Ground-state bootstrap of coupled anharmonic modes

On the whole of ℝ², with ħ = 1, H = ½(p_x² + p_y²) + V and
  V = 2x² + x⁴ + 2y² + 0.5y⁴ + 0.1xy + 0.5xy² + 2y.
Bound the ground energy E₀ on both sides.

Bounds, including derived ones, are rounded outwards (lower ones down, upper ones up). Widths and growth factors come from the printed numbers, and keep two significant digits.

The partial derivatives of V are
  V_x = 4x³ + 0.5y² + 4x + 0.1y
  V_y = 2y³ + xy + 0.1x + 4y + 2
Stationarity, ⟨[H, O]⟩ = 0, gives
  O = xp_x: ⟨p_x²⟩ = 4⟨x⁴⟩ + 0.5⟨xy²⟩ + 4⟨x²⟩ + 0.1⟨xy⟩
  O = yp_y: ⟨p_y²⟩ = 2⟨y⁴⟩ + ⟨xy²⟩ + 0.1⟨xy⟩ + 4⟨y²⟩ + 2⟨y⟩
  O = p_x: 4⟨x³⟩ + 0.5⟨y²⟩ + 4⟨x⟩ + 0.1⟨y⟩ = 0
  O = p_y: 2⟨y³⟩ + ⟨xy⟩ + 0.1⟨x⟩ + 4⟨y⟩ + 2 = 0
So E₀ = ⟨ε⟩, with ε = 3x⁴ + 1.5y⁴ + 1.25xy² + 4x² + 0.2xy + 4y² + 3y.

Every state has ⟨O†O⟩ ≥ 0, and the ground state also has ⟨O†[H, O]⟩ ≥ 0, as O cannot lower its energy. For O = ∂_x + W, with a polynomial W, these are ⟨P⟩ ≥ 0 and ⟨N⟩ ≥ 0, where
  P = xV_x + W² − W_x, N = ½V_xx − 2WV_x + 0.5|∇W|², and likewise in the other variables.

From below:
  O = ∂_x + 0.01 + 2.2x + 0.1y − 0.04x² + 0.22y²: P₁ = 4.0016x⁴ − 0.0176x²y² + 0.0484y⁴ − 0.176x³ − 0.008x²y + 1.468xy² + 0.044y³ + 8.8392x² + 0.54xy + 0.0144y² + 0.124x + 0.002y − 2.1999
  O = ∂_y + 0.85 − 0.06x + 2.1y − 0.31y²: P₂ = 2.0961y⁴ + 1.0372xy² − 1.302y³ + 0.0036x² − 0.152xy + 7.883y² − 0.102x + 6.19y − 1.3775
  ε − 0.5P₁ − 0.5P₂ = 0.9992x⁴ + 0.0088x²y² + 0.42775y⁴ + 0.088x³ + 0.004x²y − 0.0026xy² + 0.629y³ − 0.4214x² + 0.006xy + 0.0513y² − 0.011x − 0.096y + 1.7887
This equals 1.685 + vᵀGv, where the positive pivots of G's Gaussian elimination show that it is a sum of squares:
  v = (y², x², y, x, 1), G = [0.42775, 0.0044, 0.3145, −0.0013, −0.105; 0.0044, 0.9992, 0.002, 0.044, −0.214; 0.3145, 0.002, 0.2613, 0.003, −0.048; −0.0013, 0.044, 0.003, 0.0066, −0.0055; −0.105, −0.214, −0.048, −0.0055, 0.1037], pivots ≈ 0.43, 1.0, 0.030, 0.0041, 0.0047
Hence E₀ ≥ 1.685.

From above:
  O = ∂_x + 2.7x: N₃ = −21.6x⁴ − 2.7xy² − 15.6x² − 0.54xy + 5.645
  O = ∂_y + 2.6y: N₄ = −10.4y⁴ − 5.2xy² − 0.52xy − 17.8y² + 0.5x − 10.4y + 5.38
  −ε − 0.2N₃ − 0.2N₄ + 0.2V_y = 1.32x⁴ + 0.58y⁴ + 0.33xy² + 0.4y³ − 0.88x² + 0.212xy − 0.44y² − 0.08x − 0.12y − 1.805
This equals −2.14 + vᵀGv:
  v = (y², xy, x², y, x, 1), G = [0.58, 0, −0.035, 0.2, 0.129, −0.268; 0, 0.07, 0, 0.036, 0.048, 0.0312; −0.035, 0, 1.32, −0.048, 0, −0.475; 0.2, 0.036, −0.048, 0.096, 0.0748, −0.06; 0.129, 0.048, 0, 0.0748, 0.07, −0.04; −0.268, 0.0312, −0.475, −0.06, −0.04, 0.335], pivots ≈ 0.58, 0.070, 1.3, 0.0075, 0.0038, 0.013
Hence E₀ ≤ 2.14.

Give weight 1 to x and y and weight 2 to each momentum. Both conditions, for all O up to a total weight, and stationarity, for products of two such O, form a semidefinite program in the moments. Its least and greatest ⟨H⟩ bound E₀, and its duals are checked exactly. The width between the bounds is relative to the zero-point energy, E₀ − min V ≈ 2.32.

constraints | free moments | lower | upper | width | seconds
⟨V⟩ with position moments only | 14 | −0.4750 | none | — | 0.01
weight 2, without ⟨O†[H, O]⟩ ≥ 0 | 11 | 1.71 | none | — | 0.02
weight 2 (8 operators) | 17 | 1.71 | 2.05 | 0.15 | 0.03
weight 3 (16 operators) | 35 | 1.84487 | 1.8512 | 0.0027 | 0.1
weight 4 (30 operators) | 52 | 1.8454296 | 1.845464 | 1.5×10⁻⁵ | 0.5
weight 5 (50 operators) | 85 | 1.84543073 | 1.84543075 | 8.6×10⁻⁹ | 3

Trial states give E₀ ≤ 1.8465 (Hartree product) and E₀ ≤ 1.84543074 (44 oscillator states a variable). The bootstrap's upper bound passes the first at weight 4.

With constraints left out at weight 3, each bound's distance from the opposite end of the best interval, [1.84543073, 1.84543074], grows by the factor in brackets:

restriction | lower | upper
momenta appear in no product | 1.8426 (×5.0) | 2.04 (×34)
⟨O†O⟩ only without momenta | 0.79 (×1900) | 2.01 (×29)
⟨O†O⟩ only to weight 2 | 1.71 (×240) | 2.04 (×34)
no O of weight 3 acts on x | 1.759 (×150) | 1.98 (×23)
no O of weight 3 acts on y | 1.804 (×74) | 1.914 (×12)

The same constraints bound other means. The further columns are uncertified.

mean of | certified at weight 3 | a loose optimum at weight 2, without ⟨O†[H, O]⟩ ≥ 0 | Hartree product state
x | [−0.0227, −0.0204] | −0.021 | −0.021
y | [−0.36846, −0.36777] | −0.36 | −0.37
x² | [0.1986, 0.2008] | 0.23 | 0.20
y² | [0.34155, 0.34250] | 0.35 | 0.34
xy | [0.0112, 0.0125] | 0.013 | 0.0079
x⁴ | [0.1143, 0.1183] | 0.052 | 0.11
p_x² | [1.2553, 1.2632] | 1.11 | 1.26

The covariance of x and y is in [0.0028, 0.0050], so they are correlated. The variance of y is at least 0.205, so the dipole sum rule makes its polarizability at least 4 × 0.205² ≥ 0.168. The harmonic approximation min V + ½Σω, with min V ≈ −0.475 and ω ≈ 1.98, 2.31, gives 1.67, which is provably too low.